Lattice gas on the square-kagome lattice, with V₁, V₂, V₄, ε_A and ε_B

The infinite square-kagome lattice has sites (−1,−1), (1,−1), (−1,1), (1,1) of type A and (3,0), (0,3) of type B, repeated with periods (6,0) and (0,6), with metric R² = x² + y². Each site has an occupation n = 0 or 1, and H = Σ V nᵢnⱼ, counting each pair once, with couplings labelled by symmetry class. A particle also costs ε_A on type A and ε_B on type B.

class | R² | example | pairs per site
1 | 4 | (−1,1) to (1,1), A–A | 2/3
2 | 5 | (1,1) to (3,0), A–B | 4/3
4 | 16 | (1,1) to (5,1), A–A | 2/3

Bound the least energy per site E₀ at each density θ from 0 to 1, for (V₁, V₂, V₄, ε_A, ε_B) = (5, 3, −4, 0, 4), (5, 4, 1, 0, 1), (10, 3, 2, 7, 0) and (−3, 3, 1, 0, 1).

With spatial averages θ = ⟨n⟩ and P = ⟨nᵢnⱼ⟩, the energy per site is E = (2/3)V₁P₁ + (4/3)V₂P₂ + (2/3)V₄P₄ + (2/3)ε_A θ_A + (1/3)ε_B θ_B. An inequality that holds in every state of a small cluster can be averaged over all the cluster's symmetry images. That makes it a linear constraint on these moments in any configuration, periodic or not. Below, a, b, c, … are the values on a cluster's sites, in order, and brackets give the classes of their pairs. Coexisting domains of two structures attain the chord between their points (θ, E). Kanamori's method proves a chord to be E₀ by writing E minus the chord as a sum of nonnegative terms. Overall θ = (2θ_A + θ_B)/3.

For (5, 3, −4, 0, 4), E = (4/3)θ_B + (10/3)P₁ + 4P₂ − (8/3)P₄. A search of periodic cells suggests these structures, with moments (θ_A, θ_B, P₁, P₂, P₄):
I: the empty lattice; (0, 0, 0, 0, 0); θ = 0, E = 0
II: particles only where x + y ≡ 0 mod 4 (12-site cell); (1/2, 0, 0, 0, 1/2); θ = 1/3, E = −4/3
III: particles on type A and vacancies on type B; (1, 0, 1, 0, 1); θ = 2/3, E = 2/3
IV: the full lattice; (1, 1, 1, 1, 1); θ = 1, E = 6

On the pair a (1,1), b (5,1) [types AA; in class 4], L₁ = ⟨b(1−a)⟩ = θ_A − P₄ ≥ 0.
Chord I–II is exact, as E + 4θ = (8/3)L₁ + (8/3)θ_B + (10/3)P₁ + 4P₂ ≥ 0.
On (−1,1), (1,1) [types AA; in class 1], L₂ = ⟨(1−a)(1−b)⟩ = 1 − 2θ_A + P₁ ≥ 0.
On the triangle a (1,−1), b (3,0), c (1,1) [types ABA; ac in class 1; ab, bc in 2], the integer N = a+b+c has ⟨N⟩ = 2θ_A + θ_B and ⟨N²⟩ = 2θ_A + θ_B + 2P₁ + 4P₂, so (N−1)(N−2) ≥ 0 gives L₃ = 1 − 2θ_A − θ_B + P₁ + 2P₂ ≥ 0.
Chord II–III is exact, as E − (6θ − 10/3) = (8/3)L₁ + (8/3)L₂ + (2/3)L₃ + (8/3)P₂ ≥ 0.
On (3,0), (1,1) [types BA; in class 2], L₄ = ⟨(1−a)(1−b)⟩ = 1 − θ_A − θ_B + P₂ ≥ 0.
Chord III–IV is exact, as E − (16θ − 10) = (10/3)L₂ + 4L₄ + (8/3)(1 − P₄) ≥ 0.

So at chemical potential μ the ground state has θ = 1/3 for −4 < μ < 6 and θ = 2/3 for 6 < μ < 16. A linear program at fixed θ also bounds E₀, starting from the range that the one-site moments leave each term alone (Fréchet's inequalities). At the θ of II and III these already give E₀ ≥ −4/3 and 2/3, which they attain. The L add nothing there.

For (5, 4, 1, 0, 1), E = (1/3)θ_B + (10/3)P₁ + (16/3)P₂ + (2/3)P₄. The candidates are:
I: θ = 0, E = 0
V: particles only where x − y ≡ 1, 2 mod 3 (6-site cell); (1/2, 0, 0, 0, 0); θ = 1/3, E = 0
VI: vacancies only where x − y ≡ 1, 2 mod 3 (6-site cell); (1/2, 1, 0, 1/2, 0); θ = 2/3, E = 3
IV: θ = 1, E = 29/3

Chord I–V is exact, as E = (1/3)θ_B + (10/3)P₁ + (16/3)P₂ + (2/3)P₄ ≥ 0.
Chord V–VI is exact, as E − (9θ − 3) = (1/3)L₂ + (8/3)L₃ + (1/3)P₁ + (2/3)P₄ ≥ 0.
On the sites of L₁, L₅ = ⟨(1−a)(1−b)⟩ = 1 − 2θ_A + P₄ ≥ 0.
Chord VI–IV is exact, as E − (20θ − 31/3) = (10/3)L₂ + (16/3)L₄ + (2/3)L₅ + (1 − θ_B) ≥ 0.
So θ = 1/3 for 0 < μ < 9 and θ = 2/3 for 9 < μ < 20.

For (10, 3, 2, 7, 0), E = (14/3)θ_A + (20/3)P₁ + 4P₂ + (4/3)P₄. The candidates are:
I: θ = 0, E = 0
VII: vacancies on type A and particles on type B; (0, 1, 0, 0, 0); θ = 1/3, E = 0
VI: θ = 2/3, E = 13/3
IV: θ = 1, E = 50/3

Chord I–VII is exact, as E = (14/3)θ_A + (20/3)P₁ + 4P₂ + (4/3)P₄ ≥ 0.
Chord VII–VI is exact, as E − (13θ − 13/3) = 2L₃ + (7/3)(1 − θ_B) + (14/3)P₁ + (4/3)P₄ ≥ 0.
Chord VI–IV is exact, as E − (37θ − 61/3) = (20/3)L₂ + 4L₄ + (4/3)L₅ + (25/3)(1 − θ_B) ≥ 0.
So θ = 1/3 for 0 < μ < 13 and θ = 2/3 for 13 < μ < 37.

For (−3, 3, 1, 0, 1), E = (1/3)θ_B − 2P₁ + 4P₂ + (2/3)P₄. The candidates are:
I: θ = 0, E = 0
VIII: particles only where x + y ≡ 0, 2, 10 mod 12 (12-site cell); (1/2, 0, 1/2, 0, 0); θ = 1/3, E = −1
III: θ = 2/3, E = −4/3
IV: θ = 1, E = 3

On the sites of L₂, L₆ = ⟨a(1−b)⟩ = θ_A − P₁ ≥ 0.
Chord I–VIII is exact, as E + 3θ = 2L₆ + (4/3)θ_B + 4P₂ + (2/3)P₄ ≥ 0.
Chord VIII–III is exact, as E − (−θ − 2/3) = (2/3)L₅ + 2L₆ + (2/3)θ_B + 4P₂ ≥ 0.
Chord III–IV is exact, as E − (13θ − 10) = 4L₄ + (2/3)L₅ + (10/3)(1 − θ_A) + 2(1 − P₁) ≥ 0.
So θ = 1/3 for −3 < μ < −1 and θ = 2/3 for −1 < μ < 13.

The searches whose results were kept took under 0.01 s, with candidate clusters and inequalities already listed.